Temple's inequality for a quadratic-plus-quartic potential in two dimensions

(a) A particle in two dimensions has H = −∇² + V with V = r⁴ + r²/4 (ħ²/2m = 1). E₀ is its lowest energy with angular momentum ℓ = 1. Enclose E₀ from the mean and variance of H in simple states, with a proved bound on the next level.
(b) As in (a), with V = r⁴ + 2r².
(c) As in (a), with V = r⁴ + 4r².

Bounds are rounded outwards (lower ones down, upper ones up), ρ is rounded down, and energy variances are rounded up. Gaps and percentages come from the rounded numbers as printed.

(a) Writing ψ = re^(iθ)f(r) makes f a radial function in 4 dimensions, with ∇²f = f″ + 3f′/r and weight r³.

Let E₁ be the next level in this sector. The harmonic potential V₀ = 4r² has levels eₙ = 2(4n + 4). Since
  V − V₀ + 225/64 = r⁴ − 15r²/4 + 225/64 = (r² − 15/8)² ≥ 0
min–max gives E₁ ≥ 16 − 225/64 = 799/64.

If E₁ ≥ ρ, then (H − E₀)(H − ρ) ≥ 0, so a state of mean energy η < ρ and variance σ² gives Temple's bounds η − σ²/(ρ − η) ≤ E₀ ≤ η. Take ρ = 37/3.

For f = φ = e^(−r²), (H − 8)f = (r⁴ − 15r²/4)φ. Averaging over the normalized φ², ⟨rⁿ⁺²⟩/⟨rⁿ⟩ = (n + 4)/4, so ⟨r²⟩ = 1, ⟨r⁴⟩ = 3/2, ⟨r⁶⟩ = 3 and ⟨r⁸⟩ = 15/2. Then
  (f, (H − 8)f) = ⟨r⁴ − 15r²/4⟩ = 3/2 − 15/4 = −9/4
  ‖(H − 8)f‖² = ⟨r⁸ − 15r⁶/2 + 225r⁴/16⟩ = 15/2 − 45/2 + 675/32 = 195/32
so η = 8 − 9/4 = 23/4 and σ² = 195/32 − (9/4)² = 33/32. Thus E₀ ≥ 23/4 − (33/32)/(37/3 − 23/4) = 3535/632 > 5.5933.

For f = (1 + 5r²/8)φ with φ = e^(−5r²/4), (H − 6)f = (5r⁶/8 − 11r⁴/4 + 11r²/4 − 1)φ. Averaging over the normalized φ², ⟨rⁿ⁺²⟩/⟨rⁿ⟩ = (n + 4)/5, so ⟨r²⟩ = 4/5, ⟨r⁴⟩ = 24/25, ⟨r⁶⟩ = 192/125, ⟨r⁸⟩ = 384/125, ⟨r¹⁰⟩ = 4608/625 and ⟨r¹²⟩ = 64512/3125. Then
  ‖f‖² = ⟨25r⁴/64 + 5r²/4 + 1⟩ = 3/8 + 1 + 1 = 19/8
  (f, (H − 6)f) = ⟨25r⁸/64 − 35r⁶/32 − 33r⁴/32 + 17r²/8 − 1⟩ = 6/5 − 42/25 − 99/100 + 17/10 − 1 = −77/100
  ‖(H − 6)f‖² = ⟨25r¹²/64 − 55r¹⁰/16 + 11r⁸ − 131r⁶/8 + 209r⁴/16 − 11r²/2 + 1⟩ = 1008/125 − 3168/125 + 4224/125 − 3144/125 + 627/50 − 22/5 + 1 = 1/2
so η = 6 + (−77/100)/(19/8) = 2696/475 and σ² = (1/2)/(19/8) − (154/475)² < 0.106. Thus E₀ ≥ 2696/475 − 0.106/(37/3 − 2696/475) > 5.6598.

For f = (1 + 4r²/5 + 3r⁴/10)φ with φ = e^(−3r²/2), (H − 6)f = (3r⁸/10 − 73r⁶/40 + 3r⁴ − 31r²/20 − 2/5)φ. Averaging over the normalized φ², ⟨rⁿ⁺²⟩/⟨rⁿ⟩ = (n + 4)/6, so ⟨r²⟩ = 2/3, ⟨r⁴⟩ = 2/3, ⟨r⁶⟩ = 8/9, ⟨r⁸⟩ = 40/27, ⟨r¹⁰⟩ = 80/27, ⟨r¹²⟩ = 560/81, ⟨r¹⁴⟩ = 4480/243 and ⟨r¹⁶⟩ = 4480/81. Then
  ‖f‖² = ⟨9r⁸/100 + 12r⁶/25 + 31r⁴/25 + 8r²/5 + 1⟩ = 2/15 + 32/75 + 62/75 + 16/15 + 1 = 259/75
  (f, (H − 6)f) = ⟨9r¹²/100 − 123r¹⁰/400 − 13r⁸/50 + 11r⁶/100 + 41r⁴/25 − 187r²/100 − 2/5⟩ = 28/45 − 41/45 − 52/135 + 22/225 + 82/75 − 187/150 − 2/5 = −61/54
  ‖(H − 6)f‖² = ⟨9r¹⁶/100 − 219r¹⁴/200 + 8209r¹²/1600 − 297r¹⁰/25 + 5767r⁸/400 − 196r⁶/25 + r⁴/400 + 31r²/25 + 4/25⟩ = 224/45 − 8176/405 + 57463/1620 − 176/5 + 5767/270 − 1568/225 + 1/600 + 62/75 + 4/25 = 95/216
so η = 6 + (−61/54)/(259/75) = 26447/4662 and σ² = (95/216)/(259/75) − (1525/4662)² < 0.0204. Thus E₀ ≥ 26447/4662 − 0.0204/(37/3 − 26447/4662) > 5.6698.

So 5.6698 ≤ E₀ ≤ 5.6729, a gap of 0.055% of the height above the bottom of the well. Numerically (uncertified) E₀ ≈ 5.67201. On the same scale the lower bounds 5.5933, 5.6598 and 5.6698 miss it by 1.4%, 0.22% and 0.039%, and the upper bounds 5.7500, 5.6758 and 5.6729 by 1.4%, 0.067% and 0.016%. By Eckart's inequality the last state has a squared overlap of at least (ρ − η)/(ρ − E₀) ≥ (31051/4662)/(37/3 − 5.6698) ≥ 0.99953 with the true one.

(b) The harmonic potential V₀ = 25r²/4 has levels eₙ = (5/2)(4n + 4). Since
  V − V₀ + 289/64 = r⁴ − 17r²/4 + 289/64 = (r² − 17/8)² ≥ 0
min–max gives E₁ ≥ 20 − 289/64 = 991/64.

Take ρ = 46/3.

For f = φ = e^(−7r²/6), (H − 28/3)f = (r⁴ − 31r²/9)φ. Averaging over the normalized φ², ⟨rⁿ⁺²⟩/⟨rⁿ⟩ = 3(n + 4)/14, so ⟨r²⟩ = 6/7, ⟨r⁴⟩ = 54/49, ⟨r⁶⟩ = 648/343 and ⟨r⁸⟩ = 9720/2401. Then
  (f, (H − 28/3)f) = ⟨r⁴ − 31r²/9⟩ = 54/49 − 62/21 = −272/147
  ‖(H − 28/3)f‖² = ⟨r⁸ − 62r⁶/9 + 961r⁴/81⟩ = 9720/2401 − 4464/343 + 1922/147 = 29594/7203
so η = 28/3 − 272/147 = 1100/147 and σ² = 29594/7203 − (272/147)² = 302/441. Thus E₀ ≥ 1100/147 − (302/441)/(46/3 − 1100/147) > 7.395.

So 7.395 ≤ E₀ ≤ 7.483, a gap of 1.2% of the height above the bottom of the well. Numerically (uncertified) E₀ ≈ 7.4323. On the same scale the lower bound misses it by 0.50%, and the upper by 0.68%. By Eckart's inequality this state has a squared overlap of at least (ρ − η)/(ρ − E₀) ≥ (1154/147)/(46/3 − 7.395) ≥ 0.988 with the true one.

(c) The harmonic potential V₀ = 25r²/4 has levels eₙ = (5/2)(4n + 4). Since
  V − V₀ + 4/3 = r⁴ − 9r²/4 + 4/3 = (r² − 9/8)² + 13/192 ≥ 0
min–max gives E₁ ≥ 20 − 4/3 = 56/3.

Take ρ = 56/3.

For f = φ = e^(−5r²/4), (H − 10)f = (r⁴ − 9r²/4)φ. Averaging over the normalized φ², ⟨rⁿ⁺²⟩/⟨rⁿ⟩ = (n + 4)/5, so ⟨r²⟩ = 4/5, ⟨r⁴⟩ = 24/25, ⟨r⁶⟩ = 192/125 and ⟨r⁸⟩ = 384/125. Then
  (f, (H − 10)f) = ⟨r⁴ − 9r²/4⟩ = 24/25 − 9/5 = −21/25
  ‖(H − 10)f‖² = ⟨r⁸ − 9r⁶/2 + 81r⁴/16⟩ = 384/125 − 864/125 + 243/50 = 51/50
so η = 10 − 21/25 = 229/25 and σ² = 51/50 − (21/25)² = 393/1250. Thus E₀ ≥ 229/25 − (393/1250)/(56/3 − 229/25) = 13015/1426 > 9.126.

So 9.126 ≤ E₀ ≤ 9.160, a gap of 0.37% of the height above the bottom of the well. Numerically (uncertified) E₀ ≈ 9.1467. On the same scale the lower bound misses it by 0.23%, and the upper by 0.15%. By Eckart's inequality this state has a squared overlap of at least (ρ − η)/(ρ − E₀) ≥ (713/75)/(56/3 − 9.126) ≥ 0.9964 with the true one.